Ground-state bootstrap of a double well coupled to two harmonic modes

On the whole of ℝ³, with ħ = 1, H = ½(p_x² + p_y² + p_z²) + V and
  V = 0.5(x² − 1)² + (y − x)² + 0.5z² + 0.5x²z².
Bound the ground energy E₀ on both sides.

Bounds, including derived ones, are rounded outwards (lower ones down, upper ones up). Widths and growth factors come from the printed numbers, and keep two significant digits.

Expanded, V = 0.5x⁴ + 0.5x²z² − 2xy + y² + 0.5z² + 0.5. The ground state is invariant under z → −z and (x, y) → (−x, −y). The partial derivatives of V are
  V_x = 2x³ + xz² − 2y
  V_y = −2x + 2y
  V_z = x²z + z
Stationarity, ⟨[H, O]⟩ = 0, gives
  O = xp_x: ⟨p_x²⟩ = 2⟨x⁴⟩ + ⟨x²z²⟩ − 2⟨xy⟩
  O = yp_y: ⟨p_y²⟩ = −2⟨xy⟩ + 2⟨y²⟩
  O = zp_z: ⟨p_z²⟩ = ⟨x²z²⟩ + ⟨z²⟩
  O = xp_y − yp_x: −2⟨x³y⟩ − ⟨xyz²⟩ − 2⟨x²⟩ + 2⟨xy⟩ + 2⟨y²⟩ = 0
So E₀ = ⟨ε⟩, with ε = 1.5x⁴ + 1.5x²z² − 4xy + 2y² + z² + 0.5.

Every state has ⟨O†O⟩ ≥ 0, and the ground state also has ⟨O†[H, O]⟩ ≥ 0, as O cannot lower its energy. For O = ∂_x + W, with a polynomial W, these are ⟨P⟩ ≥ 0 and ⟨N⟩ ≥ 0, where
  P = xV_x + W² − W_x, N = ½V_xx − 2WV_x + 0.5|∇W|², and likewise in the other variables.

From below:
  O = ∂_x + 1.1x − 0.8y: P₁ = 2x⁴ + x²z² + 1.21x² − 3.76xy + 0.64y² − 1.1
  O = ∂_y − 0.8x + 1.1y: P₂ = 0.64x² − 3.76xy + 3.21y² − 1.1
  O = ∂_z + 0.9z: P₃ = x²z² + 1.81z² − 0.9
  ε − 0.5P₁ − 0.5P₂ − 0.5P₃ = 0.5x⁴ + 0.5x²z² − 0.925x² − 0.24xy + 0.075y² + 0.095z² + 2.05
This equals 1.4 + 0.095z² + 0.5x²z² + Σ vᵀGv, where the positive pivots of G's Gaussian elimination show that it is a sum of squares:
  v = (x², 1), G = [0.5, −0.5625; −0.5625, 0.65], pivots ≈ 0.50, 0.017
  v = (y, x), G = [0.075, −0.12; −0.12, 0.2], pivots ≈ 0.075, 0.0080
Hence E₀ ≥ 1.4.

Give weight 1 to x and z and weight 2 to y and each momentum. Both conditions, for all O up to a total weight, and stationarity, for products of two such O, form a semidefinite program in the moments. Its least and greatest ⟨H⟩ bound E₀, and its duals are checked exactly. The width between the bounds is relative to the zero-point energy, E₀ − min V ≈ 2.09.

constraints | free moments | lower | upper | width | seconds
⟨V⟩ with position moments only | 7 | 0 | none | — | 0.08
weight 2, without ⟨O†[H, O]⟩ ≥ 0 | 7 | 1.56 | none | — | 0.1
weight 2 (10 operators) | 7 | 1.56 | 2.43 | 0.42 | 0.1
weight 3 (22 operators) | 21 | 2.079 | 2.192 | 0.054 | 0.2
weight 4 (49 operators) | 39 | 2.09254 | 2.09355 | 4.8×10⁻⁴ | 0.5
weight 5 (91 operators) | 84 | 2.0927044 | 2.0927170 | 6.0×10⁻⁶ | 4
weight 6 (168 operators) | 134 | 2.09270745 | 2.09270747 | 9.6×10⁻⁹ | 26

Trial states give E₀ ≤ 2.32 (Hartree product) and E₀ ≤ 2.09270746 (24 oscillator states a variable). The bootstrap's upper bound passes the first at weight 3.

With constraints left out at weight 4, each bound's distance from the opposite end of the best interval, [2.09270745, 2.09270746], grows by the factor in brackets:

restriction | lower | upper
no O above weight 2 mixes variables | 2.076 (×100) | 2.190 (×120)
no O above weight 2 mixes three variables | 2.09253 (×1.1) | 2.09363 (×1.1)
⟨O†O⟩ only without momenta | 1.63 (×2800) | 2.149 (×67)
⟨O†[H, O]⟩ ≥ 0 only to weight 3, stationarity kept | 2.079 (×82) | 2.192 (×120)
no O of weight 4 acts on x | 2.081 (×70) | 2.153 (×72)

The same constraints bound other means. The further columns are uncertified.

mean of | certified at weight 4 | a loose optimum at weight 2, without ⟨O†[H, O]⟩ ≥ 0 | Hartree product state
x² | [0.4963, 0.4985] | 1.07 | 0.33
y² | [0.6121, 0.6144] | 1.12 | 0.35
z² | [0.41721, 0.41770] | 0.50 | 0.43
xy | [0.3115, 0.3138] | 0.85 | 0 within 10⁻⁴
y²z² | [0.24407, 0.24494] | not fixed | 0.15
x²z² | [0.18606, 0.18705] | 0 within 10⁻⁴ | 0.14
x⁴ | [0.6118, 0.6145] | 1.14 | 0.31
p_x² | [0.7866, 0.7885] | 0.58 | 0.76

The covariance of x and y is in [0.3115, 0.3138], so they are correlated. O = 0.98x + y − 0.08x³ − 0.04xz² has zero mean, ⟨O[H, O]⟩ ≤ 0.8676 and ⟨O²⟩ ≥ 1.5293, so E₁ − E₀ ≤ 0.568 (diagonalization gives 0.560). The harmonic approximation min V + ½Σω, with min V ≈ 0 and ω ≈ 1.08, 1.41, 2.61, gives 2.55, which is provably too high.